A particle in a polyiamond of 33 triangles

·· ·· ▲A ▼B ▲C ·· ▲D ▼E ·· ·· ··
·· ·· ▼F ▲G ▼H ▲I ▼J ▲K ▼L ▲M ··
▲N ▼O ▲P ▼Q ▲R ▼S ▲T ▼U ·· ▼V ▲W
▼X ▲Y ▼Z ▲a ▼b ▲c ▼d ▲e ·· ·· ··
·· ▼f ·· ▼g ·· ·· ·· ·· ·· ·· ··

These equilateral triangles of side 1 are joined along their common edges. Bound the lowest eigenvalue λ₁ of the continuum −∇² with hard walls. Where is the particle?

Bounds are rounded outwards (lower ones down, upper ones up), and the tabulated levels μ are rounded down. Gaps come from the printed bounds.

The area is 33√3/4, so Faber–Krahn gives λ₁ ≥ 1.271. Along the three lattice directions, chord lengths ℓ are at most (5, 4, 4) in I, R, S and b; (4, 4, 4) in G, H and Q; (5, 4, 3) in a. Each chord costs at least π²/ℓ², |∇ψ|² is 2/3 of the three squared derivatives' sum, and no triangle, listed or not, has a smaller Σ1/ℓ² than the first, so λ₁ ≥ (2π²/3)(1/25 + 1/16 + 1/16) ≥ 1.085.

Crouzeix–Raviart functions are linear on each triangle and match only at edge midpoints. Their lowest level μ obeys μu = 16u − 4s, where s sums u over the other edges of an edge's two triangles. By Collatz–Wielandt, the largest s/u for any positive u on the 38 inner edges bounds μ from below:

edge | u | s | s/u ≤
AB | 7 | 13 + 12 = 25 | 3.572
AF | 13 | 7 + 38 = 45 | 3.462
BC | 12 | 7 + 36 = 43 | 3.584
CH | 36 | 12 + 56 + 61 = 129 | 3.584
DE | 8 | 28 | 3.500
DJ | 28 | 8 + 55 + 36 = 99 | 3.536
FG | 38 | 13 + 56 + 66 = 135 | 3.553
GH | 56 | 36 + 38 + 66 + 61 = 201 | 3.590
GQ | 66 | 38 + 56 + 65 + 78 = 237 | 3.591
HI | 61 | 36 + 56 + 55 + 72 = 219 | 3.591
IJ | 55 | 28 + 61 + 72 + 36 = 197 | 3.582
IS | 72 | 61 + 55 + 79 + 64 = 259 | 3.598
JK | 36 | 28 + 55 + 19 + 26 = 128 | 3.556
KL | 19 | 36 + 26 + 6 = 68 | 3.579
KU | 26 | 36 + 19 + 37 = 92 | 3.539
LM | 6 | 19 + 2 = 21 | 3.500
MV | 2 | 6 + 1 = 7 | 3.500
NO | 13 | 9 + 37 = 46 | 3.539
NX | 9 | 13 + 18 = 31 | 3.445
OP | 37 | 13 + 65 + 52 = 130 | 3.514
PQ | 65 | 66 + 37 + 52 + 78 = 233 | 3.585
PZ | 52 | 37 + 65 + 37 + 47 = 186 | 3.577
QR | 78 | 66 + 65 + 79 + 70 = 280 | 3.590
RS | 79 | 72 + 78 + 70 + 64 = 284 | 3.595
Rb | 70 | 78 + 79 + 52 + 42 = 251 | 3.586
ST | 64 | 72 + 79 + 37 + 42 = 230 | 3.594
TU | 37 | 26 + 64 + 42 = 132 | 3.568
Td | 42 | 64 + 37 + 29 + 20 = 150 | 3.572
VW | 1 | 2 | 2.000
XY | 18 | 9 + 37 + 16 = 62 | 3.445
YZ | 37 | 52 + 18 + 16 + 47 = 133 | 3.595
Yf | 16 | 18 + 37 = 55 | 3.438
Za | 47 | 52 + 37 + 52 + 28 = 169 | 3.596
ab | 52 | 70 + 47 + 28 + 42 = 187 | 3.597
ag | 28 | 47 + 52 = 99 | 3.536
bc | 42 | 70 + 52 + 29 = 151 | 3.596
cd | 29 | 42 + 42 + 20 = 104 | 3.587
de | 20 | 42 + 29 = 71 | 3.550

So μ ≥ 16 − 4×259/72 = 29/18, from IS. Liu's bound 1/λ₁ ≤ 1/μ + (0.1893h)² allows for what such functions miss on triangles of side h. With h = 1 it gives λ₁ ≥ 1.523. From above, take a continuous piecewise linear ψ with these values on the lattice with h = 1/2, where dots lie on the wall:

             ·   ·   ·       ·   ·   ·
           ·   2   3   ·   ·   1   ·
         ·   3   6   6   ·   3   ·   ·   ·
           ·   6  11  11   9   6   2   0   ·
     ·   ·   ·  12  16  16  11   5   ·   0   ·
   ·   2   5  11  17  18  15   8   ·   ·   0   ·
 ·   2   5   9  14  16  14   9   ·       ·   ·   ·
   ·   3   5   8  10   9   7   3   ·
     ·   2   ·   3   ·   ·   ·   ·   ·
       ·   ·   ·   ·
         ·       ·

With Σψ² = 3546 and Σψψ′ = 9162 over neighbouring pairs, λ₁ ≤ 32(10638 − 9162)/(10638 + 9162) ≤ 2.386. On finer meshes, the same two methods give:

h | edges | μ | lower | upper | gap/upper | time
1/2 | 175 | 1.926 | 1.893 | 2.374 | 20% | 20 ms
1/4 | 746 | 2.0367 | 2.027 | 2.207 | 8.2% | 30 ms
1/8 | 3076 | 2.082 | 2.079 | 2.151 | 3.3% | 80 ms
1/16 | 12488 | 2.1008 | 2.100 | 2.129 | 1.4% | 1.0 s (also bounding λ₂ to λ₅)

Given λ₂ ≥ 4.16 from the last mesh, Lehmann–Goerisch with 3413 quartic functions narrows this to 2.11437 ≤ λ₁ ≤ 2.11451.

From the largest down, the probabilities in the best trial state, and in brackets those of the Crouzeix–Raviart eigenvector at h = 1 (both uncertified), are R 15.1% (12.7%), S 13.8% (11.5%), Q 10.4% (10.6%), I 8.6% (8.7%), b 7.4% (6.9%), T 6.2% (5.3%), G 6.1% (6.5%), H 5.8% (5.9%), P 4.8% (5.8%), Z 3.8% (4.3%), a 3.3% (4.1%), J 2.6% (3.6%) and the other 21 together 12.1% (14.1%).